The best shape of cluster for the Kondo lattice model on the simple cubic lattice at n = 1

Spin-½ electrons move on an infinite three-dimensional lattice. Each site i also has a localized spin ½, labelled i′. The bond vectors, in the lattice basis, are (1,0,0), (0,1,0), (0,0,1). Each site has six bonds.

  H = −Σ_bonds t T_ij + Σ_sites J_K S_i·S_i′,

with T_ij = Σ_σ (c†_iσ c_jσ + h.c.) and S_i the spin at i. Here t = 1 and J_K = −2. There is n = 1 electron per site, and e is the ground-state energy per site.

Which of these clusters of four sites gives the highest lower bound on e? Sites are named by position, so 100 is the site at (1,0,0).
  (a) 000 001 010 101
  (b) 000 001 010 100
  (c) 000 001 010 011

Bounds are rounded outwards (lower ones down, upper ones up), and a tiny safety margin can shift even round values. Gaps come from the printed numbers.

Averaging a ground state over the lattice's symmetries keeps its energy and gives equivalent terms equal means. So if a cluster operator h has the same total coefficient, for each type of term, as one cell of H, then e = ⟨h⟩, which is at least the lowest level λ of h over all sectors of particle number and Sᶻ. Particle–hole symmetry makes a chemical potential unnecessary. A cluster's means refer to the lowest state of h, or to a mixture if there are several. A cell has three bonds, so with the sites numbered as listed, equal weights are:
cluster | bonds | shape | weight of a bond | of a site
(a) | 12 13 24 | path | 1 | 1/4
(b) | 12 13 14 | star | 1 | 1/4
(c) | 12 13 24 34 | 4-ring | 3/4 | 1/4

Upper bounds come from trial states. Uncorrelated sites, filled at random so as to minimize just the on-site terms, have energy −0.5. A Fermi sea among frozen local spins (hardly any net spin) gives e ≤ −2.1119. Separate rods holding 1/2 of the bonds, in matrix-product states of bond dimension 50, give e ≤ −1.5845. A gap is the distance from a lower bound to −2.1119, relative to the energy −0.5 + 2.1119 = 1.6119 gained over the uncorrelated sites.

N lists the particle numbers in one optimal mixture, with uncertified probabilities.
cluster | equal weights | optimized weights | gap | N | seconds
(a) | −4.5422 | −4.3075 | 136% | 4 | 0.3
(b) | −3.7296 | −3.5476 | 89% | 2 (0.050), 3 (0.204), 4 (0.491), 5 (0.204), 6 (0.051) | 0.3
(c) | −3.2676 | −3.2676 | 72% | 4 | 0.1

Cluster (c) is best either way. Here a cluster with more bonds always gives the better optimized bound. Reweighting helps (a) most, by 0.2347.

The weights of (a) round to
  h = −1.5 T_12 − 1.5(T_13 + T_24)/2 − 1.78(S_1·S_1′ + S_2·S_2′)/2 − 0.22(S_3·S_3′ + S_4·S_4′)/2.
With 0, 1, 2, … electrons the lowest levels are about 0.00, −2.01, −3.69, −4.02, −4.307, −4.02, −3.69, −2.01, 0.00. The proved minimum gives e ≥ −4.3075.

The weights of (b) round to
  h = −3(T_12 + T_13 + T_14)/3 − 2 S_1·S_1′.
The levels are about 0.00, −2.00, −3.548, −3.548, −3.548, −3.548, −3.548, −2.00, 0.00. The proved minimum gives e ≥ −3.5476.

For (c) the weights round to
  h = −3(T_12 + T_13 + T_24 + T_34)/4 − 2(S_1·S_1′ + S_2·S_2′ + S_3·S_3′ + S_4·S_4′)/4.
The levels are about 0.00, −1.63, −3.05, −3.16, −3.268, −3.16, −3.05, −1.63, 0.00. The proved minimum gives e ≥ −3.2676.

The gap 1.1557 of (c) splits among the terms of H by the difference of their uncertified means:
term | coefficient per site | mean in the bound | in the best trial state | part of the gap
T_ij | −3 | 0.995 | 0.643 | 1.056
S_i·S_i′ | −2 | 0.142 | 0.092 | 0.100

Two shapes can share H, each adding its own λ. Pairing (c) with (a) or (b) gains nothing at this precision.

Result: −3.2676 ≤ e ≤ −2.1119, a gap of 72%. The lower bound comes from cluster (c), as worked above.

With J_K set to zero, the optimized bounds become (a) −4.2427, (b) −3.4642 and (c) −3.0001, so the lead is unchanged.